Lowest level of a quantum-well structure with 350 meV barriers

In this cross-section the outer rectangles reach to infinity. The inner columns are 6, 6 and 4 nm wide, and the inner rows, from the top, 4, 8 and 6 nm high.

  1    2    3    4    5
  6   [7]  [8]  [9]  10
 11  [12] [13]  14   15
 16  [17] [18] [19]  20
 21   22  [23]  24   25

Brackets mark the well material, with V = 0 and effective mass m = 0.067. Elsewhere V = 350 meV and m = 0.1. Bound the lowest level E of −∇·c∇ + V in the plane, where c = (38.1/m) meV·nm², and its binding energy below the continuum of the quantum wells. Where is the coarse lower bound's slack?

Bounds, including those on the binding energy, are rounded outwards (lower ones down, upper ones up). Gaps and binding energies come from the printed bounds.

In meV and nm, c = 568.7 in the well and 381.0 outside. Motion along any one column or row costs at least that line's one-dimensional lowest level ε.

line | well widths | ε ≥
column 1, 6, 11, 16, 21 | no well | 350
column 2, 7, 12, 17, 22 | 18 nm | 12.5
column 3, 8, 13, 18, 23 | unbounded | 0
column 4, 9, 14, 19, 24 | 4 nm and 6 nm | 67.4
column 5, 10, 15, 20, 25 | no well | 350
row 1, 2, 3, 4, 5 | no well | 350
row 6, 7, 8, 9, 10 | 16 nm | 15.3
row 11, 12, 13, 14, 15 | 12 nm | 24.5
row 16, 17, 18, 19, 20 | 16 nm | 15.3
row 21, 22, 23, 24, 25 | 6 nm | 67.4

The outermost lines put the continuum's edge between 67.4028 and 67.4029. With ε as the potential along the other axis, and the smaller c throughout, the adiabatic bound is E ≥ 20.2 by columns and 28.3 by rows. Hard walls around a 12×18 nm rectangle give E ≤ 568.7×13π²/1296 ≤ 56.4, already a bound state.

Hersch's method gives each shared border its own number p, and adds p∫ψ² over that border to the energy on one side and −p∫ψ² on the other, which changes nothing in total. Each rectangle then separates into intervals with these Robin coefficients at their ends (c∂ψ/∂n + pψ = 0), and E is at least the lowest rectangle's level. The table gives each interval's two coefficients and its ground state, with rounded constants and coordinates measured within the rectangle, and adds up the exact levels, each rounded down.

rectangle | x ends: ground state | y ends: ground state | level ≥
1 | (open, −242): exp(0.635x) | (−248, open): exp(−0.651y) | 350 − 153.8 − 161.5 = 34.7
2 | (242, 0): cos(0.209(6−x)) | (−356, open): exp(−0.934y) | 350 + 16.6 − 332.7 = 33.9
3 | (0, 76): cos(0.153x) | (−352, open): exp(−0.924y) | 350 + 8.8 − 325.3 = 33.5
4 | (−76, 260): sinh(0.0969(4−x) + 0.14) | (−344, open): exp(−0.903y) | 350 − 3.6 − 310.6 = 35.8
5 | (−260, open): exp(−0.682x) | (−230, open): exp(−0.604y) | 350 − 177.5 − 138.9 = 33.6
6 | (open, −352): exp(0.924x) | (−54, 248): sin(0.144(4−y) + 0.22) | 350 − 325.3 + 7.8 = 32.5
7 | (352, −2): sin(0.206x + 0.32) | (−84, 356): sin(0.128(4−y) + 0.20) | 24.0 + 9.3 = 33.3
8 | (2, 182): sin(0.180(6−x) + 0.51) | (−74, 352): sin(0.158(4−y) + 0.25) | 18.3 + 14.1 = 32.4
9 | (−182, 392): sinh(0.297(4−x) + 0.46) | (124, 344): sin(0.382(4−y) + 0.56) | −50.3 + 82.8 = 32.5
10 | (−392, open): exp(−1.03x) | (288, 230): sin(0.477y + 0.56) | 350 − 403.4 + 86.8 = 33.4
11 | (open, −350): exp(0.919x) | (16, 54): cos(0.137y − 0.30) | 350 − 321.6 + 7.1 = 35.5
12 | (350, −8): sin(0.198x + 0.31) | (20, 84): cos(0.135y − 0.25) | 22.3 + 10.4 = 32.7
13 | (8, 312): sin(0.212(6−x) + 0.37) | (2, 74): cos(0.112y − 0.031) | 25.4 + 7.0 = 32.4
14 | (−312, 190): cosh(0.819(4−x) + 0.71) | (−146, −124): cosh(0.397(8−y) − 1.2) | 350 − 255.9 − 60.1 = 34.0
15 | (−190, open): exp(−0.499x) | (−290, −288): cosh(0.763(8−y) − 2.7) | 350 − 94.8 − 221.8 = 33.4
16 | (open, −354): exp(0.929x) | (334, −16): sin(0.190y + 0.21) | 350 − 329.0 + 13.7 = 34.7
17 | (354, −28): sin(0.170x + 0.27) | (266, −20): sin(0.170y + 0.35) | 16.5 + 16.3 = 32.8
18 | (28, 122): cos(0.186x − 0.26) | (114, −2): cos(0.151y − 0.93) | 19.6 + 12.8 = 32.4
19 | (−122, 374): sinh(0.139(4−x) + 0.21) | (216, 146): cos(0.280y − 0.94) | −11.0 + 44.5 = 33.5
20 | (−374, open): exp(−0.982x) | (304, 290): sin(0.374y + 0.44) | 350 − 367.2 + 53.3 = 36.1
21 | (open, −92): exp(0.241x) | (open, −334): exp(0.877y) | 350 − 22.3 − 292.8 = 34.9
22 | (92, −222): cosh(0.583x + 0.44) | (open, −266): exp(0.698y) | 350 − 129.6 − 185.8 = 34.6
23 | (222, 272): sin(0.314(6−x) + 0.58) | (open, −114): exp(0.200y) | 56.0 − 22.9 = 33.1
24 | (−272, 166): cosh(0.715(4−x) + 0.71) | (open, −216): exp(0.567y) | 350 − 194.9 − 122.5 = 32.6
25 | (−166, open): exp(−0.436x) | (open, −304): exp(0.798y) | 350 − 72.4 − 242.6 = 35.0

Hence E ≥ 32.4, set by rectangles 8, 13 and 18. Subdividing tightens this. Each row below uses the optimal p on its grid for the lower bound, and Rayleigh–Ritz with piecewise biquadratic functions for the upper one. Those end in exponential tails.

parts per inner side | per open side | numbers p | lower | upper | gap/binding | time
1 | 1 | 40 | 32.74 | 34.47 | 5.1% | 10 ms
2 | 2 | 180 | 33.18 | 33.64 | 1.4% | 30 ms
4 | 4 | 760 | 33.41 | 33.54 | 0.38% | 90 ms
8 | 8 | 3120 | 33.489 | 33.520 | 0.091% | 0.5 s
16 | 17 | 13284 | 33.5103 | 33.5178 | 0.022% | 3.9 s

It binds by 33.8850 to 33.8926 meV (the table divides by the first), where the adiabatic bound allows 39.2 and the certificate 35.1.

With undivided rectangles, the best p makes all 25 levels equal, and their Lagrange multipliers act as probabilities. On the best trial state the 25 inequalities have a total slack of 33.5178 − 32.74 ≈ 0.78. The shares, uncertified, are:

rectangle | multiplier | trial probability | slack
13 | 27.8% | 28.9% | 8.4%
12 | 24.8% | 25.6% | 0.5%
18 | 19.7% | 18.8% | 21.3%
17 | 11.9% | 12.0% | 5.9%
8 | 3.7% | 4.0% | 1.7%
7 | 3.2% | 3.5% | 0.1%
23 | 3.9% | 2.8% | 8.0%
19 | 2.8% | 2.1% | 7.0%
14 | 0.6% | 0.7% | 18.3%
22 | 0.3% | 0.3% | 19.2%
9 | 0.3% | 0.3% | 2.0%
24 | 0.2% | 0.2% | 6.5%
the other 13 together | 0.8% | 0.8% | 1.1%